The ground-state spin of Cr₁₂ as a 12-site fragment of the face-centred cubic lattice

All 12 sites are Cr³⁺ (s = 3/2). H = Σ J Sᵢ·Sⱼ over 20 bonds (model values, cm⁻¹):
J = 4 on 1–5, 1–6, 1–8, 2–6, 2–7, 2–9, 3–8, 3–10, 3–11, 4–9, 4–11, 4–12, 5–8, 6–8, 6–9, 7–9, 8–10, 8–11, 9–11, 9–12
Without diagonalizing, which total spin from 0 to 18 has the least energy E(S)? M is the total Sᶻ.

Bounds are rounded outwards (lower ones down, upper ones up). Differences and the percentage come from the printed bounds.

Lieb–Mattis fails on the loop 1–5–8–1, with its 3 antiferromagnetic bonds. A best collinear state turns 5, 6, 7, 10, 11, 12 down and frustrates 1–8, 2–9, 3–8, 4–9, for an energy −180 + 2×36 = −108 and |M| = 0. A matrix-product state certifies E(0) ≤ −137.72. Any sector with a lower bound above that is out.

Split H − 15M into solvable pieces, whose minima add up to a lower bound. S(A) sums the spins on the sites A, and a ⊗ b → c gives the sizes of two spins and of their sum. M′ is a piece's own M:
  2 S₁·S₅ − 6M′ is least at 3/2 ⊗ 3/2 → 2: 2×(−0.75) − 6×2 = −13.5; likewise S₂·S₇, S₃·S₁₀ and S₄·S₁₂
  S₁·S(5,6) − 3.5M′ is least at 3/2 ⊗ 3 → 5/2: −3.5 − 3.5×(5/2) = −12.25; likewise S₂·S(6,7), S₃·S(10,11) and S₄·S(11,12)
  2 S₈·S(5,10) − 4M′ is least at 3/2 ⊗ 3 → 3/2: 2×(−6) − 4×(3/2) = −18; likewise S₉·S(7,12)
  S₈·S(5,6,10,11) is least at 3/2 ⊗ 6 → 9/2: −10.5; likewise S₉·S(6,7,11,12)
  0.5 S(1,5,8)² − 1.5M′ is least at spin 1/2: 0.5×0.75 − 1.5×(1/2) = −0.375; likewise S(2,7,9)², S(3,8,10)² and S(4,9,12)²
  1.5 S(1,6,8)² − 4M′ is least at spin 1/2: 1.5×0.75 − 4×(1/2) = −0.875; likewise S(2,6,9)², S(3,8,11)² and S(4,9,11)²
Bonds in several pieces get their full J: 2 + 2×1 = 4 on 1–5, 5–8; 3 + 1 = 4 on 1–6, 1–8, 6–8 (and bonds equivalent by symmetry). The pieces' fields total 6 + 4 + 3.5 + 1.5 = 15 on 1…5, 7, 10, 12; 2×4 + 2×3.5 = 15 on 6, 11; 3×4 + 2×1.5 = 15 on 8, 9. Subtract the squares' s(s+1) terms, 90. The sum is −4×13.5 − 4×12.25 − 2×18 − 2×10.5 − 4×0.375 − 4×0.875 − 90 = −255, so at M = S, E(S) ≥ −255 + 15S. That reaches −137.72 at S ≈ 7.82, and excludes S ≥ 8.

A moment bound minimizes ⟨H⟩ requiring only ⟨O†O⟩ ≥ 0 for spin polynomials O of a given degree (at degree 3, scalars and vectors on connected sites), and that S² acts as S(S+1) in the moments used. Optimality adds two facts about a sector's lowest state: ⟨[H, Sᵢ·Sⱼ×Sₖ]⟩ = 0, and ⟨[O, [H, O]]⟩ ≥ 0 for O = Σ c Sᵢ·Sⱼ. Certified bounds on E(S) (costs are for S = 0), with a dash where one wasn't run:
S | multiplets | degree 1 (21 moments, <0.1 s) ≥ | degree 2 (612, 0.8 s) ≥ | + optimality (612, 0.7 s) ≥ | + degree 3 (3052, 13 s) ≥ | trial ≤
0 | 52,844 | −180.01 | −138.58 | −138.31 | −137.82 | −137.72
1 | 149,226 | −179.77 | −138.08 | −137.77 | −136.91 | −136.43
2 | 220,286 | −178.82 | −136.43 | – | – | –
3 | 256,816 | −176.96 | −133.61 | – | – | –
4 | 258,192 | −174.09 | −129.58 | – | – | –
5 | 231,308 | −170.13 | −124.33 | – | – | –
6 | 187,396 | −165.04 | −117.81 | – | – | –
7 | 138,216 | −158.76 | −109.99 | – | – | –
The spins not listed are already excluded.

Degree 1 removes none; degree 2 removes S = 2 to 7; optimality removes none; degree 3 removes S = 1. E(0) is enclosed to 0.1 cm⁻¹ (0.073% of 137.72). So the ground state has S = 0, as the collinear state suggests. The lowest level of another spin lies between −136.91 + 137.72 = 0.81 and −136.43 + 137.82 = 1.39 cm⁻¹ higher.

Uncertified, symmetrized ⟨Sᵢ·Sⱼ⟩ at S = 0 in the last relaxation (trial state in brackets), for one bond of each symmetry class: −3.17 (−3.17) on 1–5, −2.58 (−2.57) on 1–6, 1.97 (1.97) on 1–8, −2.47 (−2.47) on 5–8, −2.37 (−2.37) on 6–8.